Gap of a frustration-free condensate with 5 modes

N bosons with annihilators a, b, c, d, e have the Hamiltonian H/N, where H = 2B₁†B₁ + B₂†B₂ + 2B₃†B₃ + 3B₄†B₄ + 3B₅†B₅ + 2B₆†B₆ + 2B₇†B₇ and
B₁ = ac − b²
B₂ = ad − 2bc
B₃ = 2ae − bd
B₄ = ae − c²
B₅ = bd − 2c²
B₆ = 2be − cd
B₇ = 4ce − d²
Bound the least nonzero level Δ as N → ∞.

All bounds are rounded outwards (lower ones down, upper ones up). The percentage width comes from the printed bounds.

H is a sum of positive terms hᵢⱼ, one for each pair of particles. On monomials in the creation operators it acts by differentiation, and is an integer matrix. It conserves n(b) + 2n(c) + 3n(d) + 4n(e). Two particles: H = [[2,−4], [−2,4]] on ac,b²; H = [[1,−2], [−2,4]] on ad,bc; H = [[11,−4,−6], [−4,5,−12], [−3,−6,30]] on ae,bd,c²; H = [[8,−4], [−4,2]] on be,cd; H = [[32,−16], [−8,4]] on ce,d²; and H = 0 on any other pair. So a pair term has norm 36.

Upper bounds. A condensate φ on which every B vanishes has zero energy. Move one boson to an eigenvector of the weighted sum of ∇B∇Bᵀ/|φ|². That state is an eigenstate of H/N up to an error of order 1/√N, so each nonzero eigenvalue x is at least Δ. For example, by amplitudes a:b:c:d:e,
1:0:0:0:0 has [[0,0,0,0,0], [0,0,0,0,0], [0,0,2,0,0], [0,0,0,1,0], [0,0,0,0,11]], x²(x − 1)(x − 2)(x − 11) = 0, so Δ ≤ 1.
0:0:0:0:1 has [[11,0,0,0,0], [0,8,0,0,0], [0,0,32,0,0], [0,0,0,0,0], [0,0,0,0,0]], x²(x − 8)(x − 11)(x − 32) = 0, so Δ ≤ 8.
16:8:4:4:1 has [[59,−176,40,32,176], [−176,664,−592,16,−192], [40,−592,1792,−672,−384], [32,16,−672,736,−896], [176,−192,−384,−896,3840]]/353, so Δ ≤ 1.927.
1:1:1:2:1 has [[17,−16,−8,−2,11], [−16,40,−32,4,0], [−8,−32,106,−42,18], [−2,4,−42,40,−40], [11,0,18,−40,51]]/8, x²(128x³ − 4064x² + 36844x − 99655) = 0, so Δ ≤ 5.192.
1:2:4:16:16 has [[3104,−1184,−440,−112,176], [−1184,3424,−1768,−104,192], [−440,−1768,9682,−4068,1896], [−112,−104,−4068,2101,−1064], [176,192,1896,−1064,555]]/533, so Δ ≤ 4.378.

Lower bounds. H² sums products of pair terms that coincide (≥ 0), share one particle (T) or are disjoint (R ≥ 0). If T + tR ≥ κH for n particles and some fixed t, averaging over the n-subsets of N particles gives T + tR(n − 3)/(N − 3) ≥ κH(N − 2)/(n − 2). For large N the left side is at most H², so Δ ≥ κ/(n − 2). For n = 3, κ is the least generalized eigenvalue away from the zero mode. On the classes of connected states on which H acts:
a²c,ab²: H = [[4,−4], [−4,4]], T = [[8,−8], [−8,8]], κ = 2
a²d,abc,b³: H = [[2,−2,0], [−4,6,−12], [0,−2,12]], T = [[2,−6,24], [−12,36,−144], [8,−24,96]], κ(κ − 9) = 0, κ = 0
a²e,abd,ac²,b²c: H = [[22,−4,−6,0], [−8,6,−12,−4], [−6,−6,34,−4], [0,−2,−4,12]], T = [[242,−48,−90,40], [−96,30,−20,−4], [−90,−10,266,−136], [40,−2,−136,104]], 64κ³ − 1595κ² + 10912κ − 15077 = 0, κ = 1.840
abe,acd,b²d,bc²: H = [[19,−4,−8,−6], [−4,5,−4,−4], [−4,−2,14,−12], [−3,−2,−12,38]], T = [[192,−28,−120,−32], [−28,20,28,−80], [−60,14,130,−196], [−16,−40,−196,584]], 333κ³ − 9563κ² + 76496κ − 136048 = 0, κ = 2.482
ace,ad²,b²e,bcd,c³: H = [[45,−16,−4,−4,−18], [−8,6,0,−2,0], [−2,0,20,−4,0], [−4,−4,−8,11,−36], [−3,0,0,−6,90]], T = [[912,−224,−204,−40,−1692], [−112,18,48,8,216], [−102,48,256,−76,180], [−40,16,−152,240,−2376], [−282,72,60,−396,5400]], κ = −3.194
ade,bce,bd²,c²d: H = [[12,−2,−8,−6], [−2,44,−16,−8], [−4,−8,14,−12], [−3,−4,−12,34]], T = [[38,−14,−48,34], [−14,848,−240,−340], [−24,−120,130,−92], [17,−170,−92,320]], 517κ³ − 16383κ² + 131605κ − 241383 = 0, κ = 2.615
ae²,bde,c²e,cd²: H = [[22,−4,−6,0], [−8,13,−12,−8], [−6,−6,94,−16], [0,−4,−16,8]], T = [[242,−76,−450,128], [−152,112,−712,104], [−450,−356,5906,−1008], [128,52,−1008,168]], 83κ³ − 6036κ² + 48821κ + 159652 = 0, κ = −2.482
be²,cde,d³: H = [[16,−4,0], [−8,34,−48], [0,−8,12]], T = [[128,−160,192], [−320,400,−480], [64,−80,96]], κ(κ − 16) = 0, κ = 0
ce²,d²e: H = [[64,−16], [−16,4]], T = [[2048,−512], [−512,128]], κ = 32
That proves nothing.
For n = 4, t = 1, κ is the least generalized eigenvalue away from the zero mode. On the worst class of connected states on which H acts:
a²ce,a²d²,ab²e,abcd,ac³,b³d,b²c²: H = [[58,−16,−4,−4,−18,0,0], [−8,8,0,−2,0,0,0], [−4,0,31,−4,0,−12,−6], [−8,−8,−8,14,−36,−12,−8], [−6,0,0,−6,96,0,−4], [0,0,−4,−2,0,27,−12], [0,0,−3,−2,−6,−18,50]], T + R = [[2162,−448,−300,−104,−2034,96,128], [−224,44,48,−2,216,24,16], [−300,96,736,−88,252,−456,−112], [−208,−8,−176,362,−2580,−180,−136], [−678,144,84,−430,6558,144,−512], [32,16,−152,−30,144,606,−488], [64,16,−56,−34,−768,−732,1680]], κ = −1.831
That proves nothing.

Lower bounds on Δ as n grows. Knabe's version uses only the n-particle gap ε and the pair term's norm, and the other columns are κ/(n − 2):
n | largest matrix | gap ε of H ≥ | Knabe (ε − 36)/(n − 2) | t = 0 | t = 1 | t = 100 | seconds
3 | 5 | 5.101 | none | fails (≈ −3.2) | fails (≈ −3.2) | fails (≈ −3.2) | 0.04
4 | 8 | 5.479 | none | fails (≈ −1.2) | fails (≈ −0.92) | fails (≈ −0.16) | 0.05
5 | 12 | 6 | none | fails (≈ −0.50) | fails (≈ −0.053) | 0.282 | 0.09
7 | 24 | 7.282 | none | 0.181 | 0.423 | 0.423 | 0.2
10 | 55 | 9.534 | none | 0.529 | 0.546 | 0.546 | 0.5
15 | 150 | 13.71 | none | 0.658 | 0.658 | 0.658 | 2

So 0.658 ≤ Δ ≤ 1, a width of 34% of the upper bound. A worst state (uncertified) at n = 15, t = 100 has mean composition 91:3:≈0:6:≈0%, against 100:0:0:0:0% for the best condensate above.